Stretching zero-point energy of dimethylsilane

Consider the 8 bonds to hydrogen of dimethylsilane (SMILES C[SiH2]C), leaving out all other motion: 1 and 2 are C–H (1.102 Å, a = 1.93 Å⁻¹); 3, 4, 5 and 6 are C–H (1.102 Å, a = 1.93 Å⁻¹); 7 and 8 are Si–H (1.497 Å, a = 1.47 Å⁻¹). With Δrᵢ a bond's extension and aᵢ its Morse parameter, let xᵢ = aᵢΔrᵢ ∈ ℝ, pᵢ = −i∂/∂xᵢ and yᵢ = 1 − exp(−xᵢ). Wilson's kinetic matrix and B3LYP/def2-SVP force constants, rounded and without couplings under 0.4%, give symmetric matrices g and f. In cm⁻¹, H = p·gp + y·fy, with

p·gp = 67.5(p₁² + p₂² + p₃² + p₄² + p₅² + p₆²) + 37.4(p₇² + p₈²) − 3.2(p₁p₃ + p₁p₄ + p₂p₅ + p₂p₆ + p₃p₄ + p₅p₆) − 0.78p₇p₈,
y·fy = 35800(y₁² + y₂²) + 35700(y₃² + y₄² + y₅² + y₆²) + 32400(y₇² + y₈²) + 780y₇y₈.

Bound its lowest eigenvalue E. All claims are about this model, not about experiment.

Bounds, including any figure marked "at least", are rounded outwards (lower ones down, upper ones up); within lower bounds, ε and d·η/2 are rounded up, and the bonds' energies down. The percentages below come from the printed numbers.

Uncoupled, each bond would be a Morse oscillator with energy √(gᵢᵢfᵢᵢ) − gᵢᵢ/4, in all 2·1537.635 + 4·1535.462 + 2·1091.450 = 11400.018. Since |2gᵢⱼpᵢpⱼ| ≤ ε(gᵢᵢpᵢ² + gⱼⱼpⱼ²) for ε = |gᵢⱼ|/√(gᵢᵢgⱼⱼ), and likewise for f, paying for the cross terms leaves the shares (0.952, 0.952, 0.952, 0.952, 0.952, 0.952, 0.989, 0.989) of the gᵢᵢ and (1, 1, 1, 1, 1, 1, 0.987, 0.987) of the fᵢᵢ. So E ≥ 2·1500.67 + 4·1498.55 + 2·1078.34 = 11152.22, and with one quantum in bond 7 the next level is at least 13253.42.

Completing a square with any vector field F(x) gives p·gp ≥ div F − F·g⁻¹F. Take F = N(y − η) for a matrix N with diagonal d, so that div F = Σdᵢ(1 − yᵢ), and put η = f⁻¹d/2. What remains is a quadratic form, and

E ≥ tr N − d·η/2 whenever f − Nᵀg⁻¹N ⪰ 0.

For N = diag(1517.2, 1517.2, 1515.1, 1515.1, 1515.1, 1515.1, 1099.8, 1099.8) that matrix has the pivots 1660, 1660, 1240, 0.124, 1240, 0.124, 55.3, 5.06, and E ≥ 11294.4 − 114.90. The choice N = √(gf) makes the matrix vanish. Its trace is half the sum of the harmonic frequencies 2199.7, 2203.2, 3031.6, 3031.6, 3141.3, 3141.3, 3144.2, 3144.2, which before their rounding is at least 11518.502. It has d = (1554.29, 1554.29, 1552.12, 1552.12, 1552.12, 1552.12, 1100.73, 1100.73) and η = (0.0217, 0.0217, 0.0217, 0.0217, 0.0217, 0.0217, 0.0168, 0.0168), whose unrounded values give d·η/2 ≤ 119.697.

From above, take the product of exp(−bᵢ(1 − mᵢ)xᵢ + bᵢyᵢ), with b = (23.03, 23.03, 23, 23, 23, 23, 29.43, 29.43) and means ⟨y⟩ = m = (0.0217, 0.0217, 0.0217, 0.0217, 0.0217, 0.0217, 0.0168, 0.0168). Its energy is 5640.60 (kinetic) + 5640.17 (variances) + 119.47 (m·fm). Ritz's method multiplies it by polynomials in y. Each distance below is to the best opposite bound, 11398.816291 or 11398.816293, relative to the anharmonic correction 119.697.

method | bound | distance | time
N diagonal | ≥ 11179.50 | 183% | 20 ms
N on bonds that meet (22 entries) | ≥ 11398.805 | 0.0094% | 20 ms
N full (64 entries) | ≥ 11398.805 | 0.0094% | 10 ms
degree 0 (1 function) | ≤ 11400.3 | 1.2% | 40 ms
degree 2 (45 functions) | ≤ 11398.838 | 0.018% | 40 ms
degree 4 (495 functions) | ≤ 11398.816325 | 2.8×10⁻⁵% | 60 ms
degree 6 (3003 functions) | ≤ 11398.816293 | 1.7×10⁻⁶% | 200 ms

Temple's inequality, with the variance 0.001965 at degree 6 and the next level's bound 13253.42, gives E ≥ 11398.816291. That beats the full N. So 11398.816291 ≤ E ≤ 11398.816293 for dimethylsilane, and the uncoupled value is too high by at least 1.2.

Forcing some entries of N to zero, and maximizing its trace again, shows what the 5 kinds of pair with the largest |NᵢⱼNⱼᵢ| are worth; the loss is the fall in the lower bound. Couplings are relative to the geometric mean of the diagonal, and the correlation of the y's is the Ritz state's.

pairs | bonds | in g | in f | correlation | loss
(1,3) (1,4) (2,5) (2,6) | C–H, C–H | −0.024 | 0 | −0.012 | 100
(3,4) (5,6) | C–H, C–H | −0.024 | 0 | −0.012 | 72
(7,8) | Si–H, Si–H | −0.010 | 0.012 | −0.011 | 1.7
(3,5) (4,6) | C–H, C–H | 0 | 0 | 0.000 | <0.3
(3,6) (4,5) | C–H, C–H | 0 | 0 | 0.000 | <0.3

For other masses, recalculate the full N, and the Ritz value at degree 6 with b and m adapted to the new g. A deuteron on bond 1 makes g₁₁ = 36.37 and 10992.899 ≤ E ≤ 10992.911. A deuteron on bond 3 makes g₃₃ = 36.37 and 10993.477 ≤ E ≤ 10993.490. A deuteron on bond 7 makes g₇₇ = 19.34 and 11094.026 ≤ E ≤ 11094.037. In this model deuterium therefore prefers bond 1 (C–H), by at least 0.56 cm⁻¹.

Gaps and ratios use the printed bounds unless stated. Intermediate decimals and uncertified values are each rounded from full precision. The final lower bound is from Temple's inequality.